Do the charges −1, −1.05 and 1.1 bind at masses 1, 0.9 and 4?

In the 3D continuum (ħ = 1), three particles with masses 1, 0.9 and 4 and charges −1, −1.05 and 1.1 have
H = p₁²/2 + 5p₂²/9 + p₃²/8 + 1.05/r₁₂ − 1.1/r₁₃ − 1.155/r₂₃.
E is the bottom of the spectrum at zero total momentum.

Final and intermediate bounds are rounded outwards (lower ones down, upper ones up), with their coefficients rounded in the safe direction and the masses around a fixed centre up. Percentages come from the printed numbers.

1. The threshold. The atom 13 has reduced mass 0.8 and energy −0.484 and the atom 23 has reduced mass 36/49 and energy −0.49005, so binding means E < −0.49005. Far away, particle 1 feels −1/(20r), which guarantees some binding but not how much.

2. One exponential. Any state's mean energy bounds E from above. Put r₁₂ = x + y, r₁₃ = x + z, r₂₃ = y + z, with volume r₁₂r₁₃r₂₃ dx dy dz. For the weight exp(−αx − βy − γz), let Π = αβγ. In units of 1/Π³, the overlap (the integral of 1) is 2(α + β + γ)(αβ + αγ + βγ) − 4Π, and the integral of 1/r₁₂ is 2α²β² + (α + β + γ)Π. By parts, ψ = e^(−F) has ⟨p²⟩ = ⟨∇²F⟩/2. Between two exponentials with exponents a, b and a′, b′ at a particle, its p² gives (a + b)(a′ + b′) − (ab′ + a′b)(1 − cos θ), with θ the angle there, and the integral of 1 − cos θ₁ is 4α²(β + γ). Take ψ = exp(r₁₂/2 − 5r₁₃/2 − 5r₂₃/2).
ψ² has (α, β, γ) = (4, 4, 10), Π = 160 and overlap 2·18·96 − 4·160 = 2816. 1/r₁₂ gives 2·16² + 2880 = 3392, 1/r₁₃ gives 2·40² + 2880 = 6080 and 1/r₂₃ gives 2·40² + 2880 = 6080.
Then p₁² gives −(1/2)·3392 + (5/2)·6080 = 13504, p₂² gives −(1/2)·3392 + (5/2)·6080 = 13504 and p₃² gives (5/2)·6080 + (5/2)·6080 = 30400. The kinetic energy is (1/2)·13504 + (5/9)·13504 + (1/8)·30400 = 162488/9 and the net attraction is −1.05·3392 + 1.1·6080 + 1.155·6080 = 10148.8.
Multiplying the exponents by λ gives ⟨H⟩ ≤ 6.41131λ² − 3.60397λ. At λ ≈ 0.2811, E ≤ −3.60397²/(4·6.41131) ≤ −0.50647. That is 3.4% below −0.49005.

3. Two exponentials. Take ψ = φ + 0.9χ, with φ = exp(r₁₂ − 9r₁₃ − 4r₂₃) and χ = exp(r₁₂ − 4r₁₃ − 9r₂₃).
φ² has (α, β, γ) = (16, 6, 26), Π = 2496 and overlap 2·48·668 − 4·2496 = 54144. 1/r₁₂ gives 2·96² + 119808 = 138240, 1/r₁₃ gives 2·416² + 119808 = 465920 and 1/r₂₃ gives 2·156² + 119808 = 168480.
Then p₁² gives −138240 + 9·465920 = 4055040, p₂² gives −138240 + 4·168480 = 535680 and p₃² gives 9·465920 + 4·168480 = 4867200. The kinetic energy is (1/2)·4055040 + (5/9)·535680 + (1/8)·4867200 = 2933520 and the net attraction is −1.05·138240 + 1.1·465920 + 1.155·168480 = 561954.4.
φχ has (α, β, γ) = (11, 11, 26), Π = 3146 and overlap 2·48·693 − 4·3146 = 53944. 1/r₁₂ gives 2·121² + 151008 = 180290, 1/r₁₃ gives 2·286² + 151008 = 314600 and 1/r₂₃ gives 2·286² + 151008 = 314600. The three 1 − cos θ give 17908, 17908 and 59488.
Then p₁² gives 24·53944 + 13·17908 = 1527460, p₂² gives 24·53944 + 13·17908 = 1527460 and p₃² gives 169·53944 − 97·59488 = 3346200. The kinetic energy is (1/2)·1527460 + (5/9)·1527460 + (1/8)·3346200 = 18275345/9 and the net attraction is −1.05·180290 + 1.1·314600 + 1.155·314600 = 1040237/2.
χ² has (α, β, γ) = (6, 16, 26), Π = 2496 and overlap 2·48·668 − 4·2496 = 54144. 1/r₁₂ gives 2·96² + 119808 = 138240, 1/r₁₃ gives 2·156² + 119808 = 168480 and 1/r₂₃ gives 2·416² + 119808 = 465920.
Then p₁² gives −138240 + 4·168480 = 535680, p₂² gives −138240 + 9·465920 = 4055040 and p₃² gives 4·168480 + 9·465920 = 4867200. The kinetic energy is (1/2)·535680 + (5/9)·4055040 + (1/8)·4867200 = 3129040 and the net attraction is −1.05·138240 + 1.1·168480 + 1.155·465920 = 578313.6.
Relative to φ², the other two have the weights 1.8·(96/121)³ ≈ 0.8989387 and 0.81·1³ = 0.81. The sums are about 146493 for the norm, 7293420 for the kinetic energy and 1497940 for the attraction.
Multiplying the exponents by λ gives ⟨H⟩ ≤ 49.7869λ² − 10.2253λ. At λ ≈ 0.1027, E ≤ −10.2253²/(4·49.7869) ≤ −0.52502.

4. Bazley's lower bound. Since p₃² = (p₁ + p₂)² = 0.016p₁² − 2p₂²/123 + (125/123)(0.984p₁ + p₂)², the kinetic energy is at least that of masses 0.997 and 0.904 around a fixed centre. Without 1.05/r₁₂ the ground state is exp(−1.0967r₁₃ − 1.04412r₂₃), at −0.603185 − 0.6029793 = −1.2061643, and the next level is 0.452234475 higher. The bare ground state has ⟨r₁₂⟩ = 3/2.1934 + 3/2.08824 − (3·1.0967² + 7·1.0967·1.04412 + 3·1.04412²)/(2·2.14082³) ≤ 2.046, so by Cauchy–Schwarz 1.05/r₁₂ is at least 1.05/2.046 times its projector. That lifts this one state and leaves the next level where it is.
E ≥ −1.2061643 + min(1.05/2.046, 0.452234475) ≥ −0.75393.

Result: −0.75393 ≤ E ≤ −0.52502. The system is bound by at least 0.52502 − 0.49005 = 0.03497, or about 7.1% of the atom's binding energy. A large basis gives −0.53117 (uncertified), so the proof finds about 85% of the binding.
Step 3's state has ⟨1/r₁₂⟩ ≤ 0.290, ⟨1/r₁₃⟩ ≈ 0.621 and ⟨1/r₂₃⟩ ≈ 0.581. So it stays below −0.49005 while the coefficient of 1/r₁₂ is under 1.05 + 0.03497/0.290 ≥ 1.17.

Second case. Three particles with masses 1, 0.9 and 4 and charges −1, −1.1 and 1.1 have
H = p₁²/2 + 5p₂²/9 + p₃²/8 + 1.1/r₁₂ − 1.1/r₁₃ − 1.21/r₂₃.

1. The threshold. The atom 13 has reduced mass 0.8 and energy −0.484 and the atom 23 has reduced mass 36/49 and energy −131769/245000, so binding means E < −131769/245000 ≈ −0.53783.

2. One exponential. Take ψ = exp(−r₁₃/2 − 6r₂₃).
ψ² has (α, β, γ) = (1, 12, 13), Π = 156 and overlap 2·26·181 − 4·156 = 8788. 1/r₁₂ gives 2·12² + 4056 = 4344, 1/r₁₃ gives 2·13² + 4056 = 4394 and 1/r₂₃ gives 2·156² + 4056 = 52728.
Then p₁² gives (1/2)·4394 = 2197, p₂² gives 6·52728 = 316368 and p₃² gives (1/2)·4394 + 6·52728 = 318565. The kinetic energy is (1/2)·2197 + (5/9)·316368 + (1/8)·318565 = 1733433/8 and the net attraction is −1.1·4344 + 1.1·4394 + 1.21·52728 = 63855.88.
Multiplying the exponents by λ gives ⟨H⟩ ≤ 24.6563λ² − 7.26625λ. At λ ≈ 0.1474, E ≤ −7.26625²/(4·24.6563) ≤ −0.53534. That is 0.46% above −131769/245000.

3. Two exponentials. Take ψ = φ + χ/2, with φ = exp(r₁₂ − 5r₁₃ − 3r₂₃) and χ = exp(−r₁₃ − 5r₂₃).
φ² has (α, β, γ) = (8, 4, 16), Π = 512 and overlap 2·28·224 − 4·512 = 10496. 1/r₁₂ gives 2·32² + 14336 = 16384, 1/r₁₃ gives 2·128² + 14336 = 47104 and 1/r₂₃ gives 2·64² + 14336 = 22528.
Then p₁² gives −16384 + 5·47104 = 219136, p₂² gives −16384 + 3·22528 = 51200 and p₃² gives 5·47104 + 3·22528 = 303104. The kinetic energy is (1/2)·219136 + (5/9)·51200 + (1/8)·303104 = 1583104/9 and the net attraction is −1.1·16384 + 1.1·47104 + 1.21·22528 = 61050.88.
φχ has (α, β, γ) = (5, 7, 14), Π = 490 and overlap 2·26·203 − 4·490 = 8596. 1/r₁₂ gives 2·35² + 12740 = 15190, 1/r₁₃ gives 2·70² + 12740 = 22540 and 1/r₂₃ gives 2·98² + 12740 = 31948. The three 1 − cos θ give 2100, 3724 and 9408.
Then p₁² gives 4·8596 + 2100 = 36484, p₂² gives 10·8596 + 5·3724 = 104580 and p₃² gives 48·8596 − 28·9408 = 149184. The kinetic energy is (1/2)·36484 + (5/9)·104580 + (1/8)·149184 = 94990 and the net attraction is −1.1·15190 + 1.1·22540 + 1.21·31948 = 46742.08.
χ² has (α, β, γ) = (2, 10, 12), Π = 240 and overlap 2·24·164 − 4·240 = 6912. 1/r₁₂ gives 2·20² + 5760 = 6560, 1/r₁₃ gives 2·24² + 5760 = 6912 and 1/r₂₃ gives 2·120² + 5760 = 34560.
Then p₁² gives 6912, p₂² gives 5·34560 = 172800 and p₃² gives 6912 + 5·34560 = 179712. The kinetic energy is (1/2)·6912 + (5/9)·172800 + (1/8)·179712 = 121920 and the net attraction is −1.1·6560 + 1.1·6912 + 1.21·34560 = 42204.8.
Relative to φ², the other two have the weights (256/245)³ ≈ 1.140832 and (1/4)·(32/15)³ ≈ 2.427259. The sums are about 37079.81 for the norm, 580199.5 for the kinetic energy and 216817.7 for the attraction.
Multiplying the exponents by λ gives ⟨H⟩ ≤ 15.6474λ² − 5.84732λ. At λ ≈ 0.1868, E ≤ −5.84732²/(4·15.6474) ≤ −0.54627.

4. Bazley's lower bound. Since p₃² = (p₁ + p₂)² = −0.19p₁² + 19p₂²/119 + (100/119)(1.19p₁ + p₂)², the kinetic energy is at least that of masses 1.05 and 0.869 around a fixed centre. Without 1.1/r₁₂ the ground state is exp(−1.155r₁₃ − 1.05149r₂₃), at −0.63525 − 0.63615145 = −1.27140145, and the next level is 0.4764375 higher. The bare ground state has ⟨r₁₂⟩ = 3/2.31 + 3/2.10298 − (3·1.155² + 7·1.155·1.05149 + 3·1.05149²)/(2·2.20649³) ≤ 1.989, so by Cauchy–Schwarz 1.1/r₁₂ is at least 1.1/1.989 times its projector.
E ≥ −1.27140145 + min(1.1/1.989, 0.4764375) ≥ −0.79497.

Result: −0.79497 ≤ E ≤ −0.54627. The system is bound by at least 0.54627 − 131769/245000 ≥ 0.00843, or about 1.6% of the atom's binding energy, which step 2's state missed. A large basis gives −0.55240 (uncertified), so the proof finds about 58% of the binding.
Step 3's state has ⟨1/r₁₂⟩ ≤ 0.251, ⟨1/r₁₃⟩ ≈ 0.451 and ⟨1/r₂₃⟩ ≈ 0.720. So it stays below −131769/245000 while the coefficient of 1/r₁₂ is under 1.1 + 0.00843/0.251 ≥ 1.133.